Ground state of 5 logarithmic charges on the interval (−1, 1) beside 3 fixed charges

5 classical unit charges move on the interval (−1, 1), with the pair energy −ln|x − x′|. Each also has the energy U(x) = −ln|x + 1| − (3/2) ln|x| − 2 ln|x − 1|, from a charge 1 fixed at −1, a charge 3/2 fixed at 0 and a charge 2 fixed at 1. Find the lowest energy E₀, and how many charges lie on each side of 0.

Bounds, including the cost of any other n, are rounded outwards (lower ones down, upper ones up). Gaps come from the printed bounds.

With the order fixed, and the number n of charges left of 0, every term is convex, so the energy lies above its tangent plane and a stationary point is that sector's minimum. Following Stieltjes, let y = Π(x − x_i). The force on x_i from the other mobile charges is y″/(2y′), and must equal U′ = −1/(x + 1) − (3/2)/x − 2/(x − 1). So (x³ − x)y″ + (9x² + 2x − 3)y′ vanishes at all 5 zeros of y, and is a multiple of y. The leading power fixes the factor as 65x + λ, with λ still free.

Moving 65xy to the left leaves a tridiagonal eigenvalue problem for λ:
1 ↦ −65x
x ↦ −56x² + 2x − 3
x² ↦ −45x³ + 4x² − 8x
x³ ↦ −32x⁴ + 6x³ − 15x²
x⁴ ↦ −17x⁵ + 8x⁴ − 24x³
x⁵ ↦ 10x⁵ − 35x⁴
The leading minors of λ minus this matrix, by the three-term recursion, are
λ
λ² − 2λ − 195
λ³ − 6λ² − 635λ + 780
λ⁴ − 12λ³ − 1274λ² + 5940λ + 126945
λ⁵ − 20λ⁴ − 1946λ³ + 20740λ² + 567105λ − 1614600
λ⁶ − 30λ⁵ − 2341λ⁴ + 47340λ³ + 1117735λ² − 10819950λ − 59386275

The last has 6 real roots. Each gives a y with a different n, as isolating its zeros in interval arithmetic shows, so every sector is covered. Σx and E use the unrounded zeros.
λ | Σx | zeros | n | E, at least
−38.689 | −2.864 | −0.937, −0.796, −0.598, −0.373, −0.161 | 5 | 17.6459
−20.32 | −1.784 | −0.924, −0.756, −0.52, −0.254, 0.671 | 4 | 12.8013
−4.107 | −0.83 | −0.909, −0.704, −0.41, 0.443, 0.75 | 3 | 11.148299
11.973 | 0.116 | −0.884, −0.617, 0.273, 0.55, 0.795 | 2 | 12.3764
30.088 | 1.182 | −0.833, 0.17, 0.392, 0.624, 0.828 | 1 | 16.6782
51.056 | 2.415 | 0.114, 0.282, 0.482, 0.682, 0.855 | 0 | 24.6274
Each sector attains its E, so 11.148299 ≤ E₀ ≤ 11.148300, with n = 3. Any other n costs at least 1.2 more. For n = 3, y ≈ x⁵ + 0.8298x⁴ − 0.7798x³ − 0.6177x² + 0.1194x + 0.08725.

Cluster bounds, for comparison. Averaging over all subsets of m charges, E is 20/(m(m − 1)) times the mean energy of a subset in the weaker field tU, with t = (m − 1)/4. The same equation gives a subset's minimum. The last column is the gap per pair, relative to the unit coupling.
m | t | best positions | minimum | factor | lower bound | gap
2 | 1/4 | −0.823, 0.646 | 0.37963 | 10 | 3.796 | 74%
3 | 1/2 | −0.885, −0.454, 0.663 | 2.49523 | 10/3 | 8.317 | 28%
4 | 3/4 | −0.885, −0.56, 0.392, 0.753 | 6.13893 | 5/3 | 10.231 | 9.2%